Bounds on He₄⁶⁺ (cis chain, R = 1.25 bohr) carried over from other molecules

Two electrons move in the continuum around fixed nuclei: He(1), He(2), He(3) and He(4) form a chain with bonds R, bond angles of 120° and a dihedral angle of 0°, where R = 1.25. In atomic units Ĥ = h₁ + h₂ + 1/r₁₂, with h = −∇²/2 − 2/r_He(1) − 2/r_He(2) − 2/r_He(3) − 2/r_He(4). Energies omit the nuclear repulsion, 3·4/1.25 + 2·4/2.165 + 4/2.5 ≈ 14.895. The point group is C2v, with He(1) at (0, −1.25, 0.54), He(2) at (0, −0.63, −0.54), He(3) at (0, 0.63, −0.54) and He(4) at (0, 1.25, 0.54). How well do certified results for other charges and sizes bound the energy E of its lowest singlet and triplet, with no new integral?

Bounds are rounded outwards (lower ones down, upper ones up), with L/κ and its weighted sum rounded down and the cost of missing charge up. Percentages come from the printed numbers.

Let another molecule have the certified lower bound L, and fit on some of these centres when enlarged κ times. Scaling gives κT − ΣZ/r + 1/r₁₂ ≥ L/κ with its charges Z, where T is the kinetic energy. Averaging over equivalent placings shares those charges out. From a library of solved molecules of comparable charge and size, a linear program picks some, with weights w that use no more repulsion than Ĥ has (Σw ≤ 1), and leave a share t = 1 − Σwκ ≥ 0 of T. If charges totalling z are missing once w is rounded down, they and tT are bounded like a hydrogenic atom, which costs z²/t for singlets and 5z²/(8t) for triplets. Then E is at least Σ wL/κ less that cost. Each row names a molecule, its charges and the centres that it is put on, and κ is the first two centres' distance here over that in the molecule (rounded up if irrational).

singlets of diatomics | L | κ | Z at He(1) | Z at He(2) | L/κ | w
Li₂⁴⁺ (3, 3) on He(1), He(3) | −10.670 | 2.165064/3 ≈ 0.72169 | 1.5 | 1.5 | −14.785 | 0.666
C₂¹⁰⁺ (6, 6) on He(1), He(3) | −44.857 | 2.165064/1.25 ≈ 1.73206 | 3 | 3 | −25.899 | 0.13
C₂¹⁰⁺ (6, 6) on He(1), He(3) | −43.354 | 2.165064/1.5 ≈ 1.44338 | 3 | 3 | −30.037 | 0.202
weighted sum |  | 0.9973761 | 1.995 | 1.995 | −19.2812 | 0.998

With z = 2·0.005 + 2·0.005 and t = 0.0026239, E ≥ −19.2812 − 0.1525 = −19.4337.

singlets of up to three centres | L | κ | Z at He(1) | Z at He(2) | L/κ | w
He₃⁴⁺ (2, 2, 2) on He(1), He(2), He(3) | −7.411 | 1.25/2 = 0.625 | 1 | 2 | −11.858 | 0.586
Li₃⁷⁺ (3, 3, 3) on He(1), He(2), He(3) | −16.065 | 1.25/1.5 = 5/6 | 1.5 | 3 | −19.278 | 0.113
Be₂Li⁹⁺ (4, 3, 4) on He(1), He(2), He(3) | −30.427 | 1.25/0.8 = 1.5625 | 2 | 3.5 | −19.474 | 0.138
C₂¹⁰⁺ (6, 6) on He(1), He(4) | −44.857 | 2.5/1.25 = 2 | 6 | 0 | −22.429 | 0.16
weighted sum |  | 4781/4800 | 1.9915 | 1.994 | −15.4033 | 0.997

With z = 2·0.0085 + 2·0.006 and t = 19/4800, E ≥ −15.4033 − 0.2125 = −15.6158.

singlets of up to four centres | L | κ | Z at He(1) | Z at He(2) | L/κ | w
Be₃¹⁰⁺ (4, 4, 4) on He(1), He(2), He(3) | −35.433 | 1.25/0.8 = 1.5625 | 2 | 4 | −22.678 | 0.197
Be₃¹⁰⁺ (4, 4, 4) on He(1), He(2), He(3) | −27.412 | 1.25/1.25 = 1 | 2 | 4 | −27.412 | 0.135
He₂H₂⁴⁺ (2, 1, 1, 2) on He(1), He(2), He(3), He(4) | −7.278 | 1.25/1.5 = 5/6 | 2 | 1 | −8.734 | 0.666
weighted sum |  | 0.9978125 | 1.996 | 1.994 | −13.9851 | 0.998

With z = 2·0.004 + 2·0.006 and t = 0.0021875, E ≥ −13.9851 − 0.1829 = −14.1680. From above, the library's best singlet trial function for this shape, that of He₂H₂⁴⁺ (1, 2, 2, 1) on He(1), He(2), He(3), He(4), with κ = 5/6, has T ≤ 3.535, 1/r₁₂ ≤ 0.830 and Σ1/r ≥ 1.088 at He(1)/He(4) and 2.660 at He(2)/He(3), so E ≤ 3.535/(5/6)² + (0.830 − 4·1.088 − 4·2.660)/(5/6) ≤ −11.904.

triplets of diatomics | L | κ | Z at He(1) | Z at He(2) | L/κ | w
Li₂⁴⁺ (3, 3) on He(1), He(3) | −10.670 | 2.165064/3 ≈ 0.72169 | 1.5 | 1.5 | −14.785 | 0.666
C₂¹⁰⁺ (6, 6) on He(1), He(3) | −44.837 | 2.165064/1.25 ≈ 1.73206 | 3 | 3 | −25.887 | 0.13
C₂¹⁰⁺ (6, 6) on He(1), He(3) | −43.352 | 2.165064/1.5 ≈ 1.44338 | 3 | 3 | −30.036 | 0.202
weighted sum |  | 0.9973761 | 1.995 | 1.995 | −19.2794 | 0.998

With z = 2·0.005 + 2·0.005 and t = 0.0026239, E ≥ −19.2794 − 0.0953 = −19.3747.

triplets of up to three centres | L | κ | Z at He(1) | Z at He(2) | L/κ | w
He₃⁴⁺ (2, 2, 2) on He(1), He(2), He(3) | −7.241 | 1.25/2 = 0.625 | 1 | 2 | −11.586 | 0.646
Li₃⁷⁺ (3, 3, 3) on He(1), He(2), He(3) | −15.716 | 1.25/1.5 = 5/6 | 1.5 | 3 | −18.860 | 0.04
Be₃¹⁰⁺ (4, 4, 4) on He(1), He(2), He(3) | −33.378 | 1.25/0.8 = 1.5625 | 2 | 4 | −21.362 | 0.146
C₂¹⁰⁺ (6, 6) on He(1), He(4) | −44.837 | 2.5/1.25 = 2 | 6 | 0 | −22.419 | 0.166
weighted sum |  | 23933/24000 | 1.994 | 1.996 | −15.0794 | 0.998

With z = 2·0.006 + 2·0.004 and t = 67/24000, E ≥ −15.0794 − 0.0896 = −15.1690.

triplets of up to four centres | L | κ | Z at He(1) | Z at He(2) | L/κ | w
Be₃¹⁰⁺ (4, 4, 4) on He(1), He(2), He(3) | −33.378 | 1.25/0.8 = 1.5625 | 2 | 4 | −21.362 | 0.197
Be₃¹⁰⁺ (4, 4, 4) on He(1), He(2), He(3) | −26.903 | 1.25/1.25 = 1 | 2 | 4 | −26.903 | 0.135
He₂H₂⁴⁺ (2, 1, 1, 2) on He(1), He(2), He(3), He(4) | −7.241 | 1.25/1.5 = 5/6 | 2 | 1 | −8.690 | 0.666
weighted sum |  | 0.9978125 | 1.996 | 1.994 | −13.6278 | 0.998

With z = 2·0.004 + 2·0.006 and t = 0.0021875, E ≥ −13.6278 − 0.1143 = −13.7421. From above, the library's best triplet trial function for this shape, that of HeH₃³⁺ (1, 2, 1, 1) on He(1), He(2), He(3), He(4), with κ = 5/6, has T ≤ 3.068, 1/r₁₂ ≤ 0.500 and Σ1/r ≥ 1.132 at He(1), 2.547 at He(2), 1.766 at He(3) and 1.340 at He(4), so E ≤ 3.068/(5/6)² + (0.500 − 2·1.132 − 2·2.547 − 2·1.766 − 2·1.340)/(5/6) ≤ −11.266.

Solving this system directly shows the losses. In brackets is each bound's distance from the direct upper bound, relative to the ionization energy (the ion's ground energy, from a separate trial function, less this level's upper bound: −6.600 + 12.236 = 5.636 for ¹A₁, −6.600 + 11.722 = 5.122 for ³B₂):

spin | direct enclosure | direct, without electron repulsion | carried lower bounds | carried upper bound
singlet | [−12.2363493, −12.2362540] | −13.206 (17%) | −19.4337 (128%), −15.6158 (60%), −14.1680 (34%) | −11.904 (5.9%)
triplet | [−11.7223841, −11.7223032] | −12.341 (12%) | −19.3747 (149%), −15.1690 (67%), −13.7421 (39%) | −11.266 (8.9%)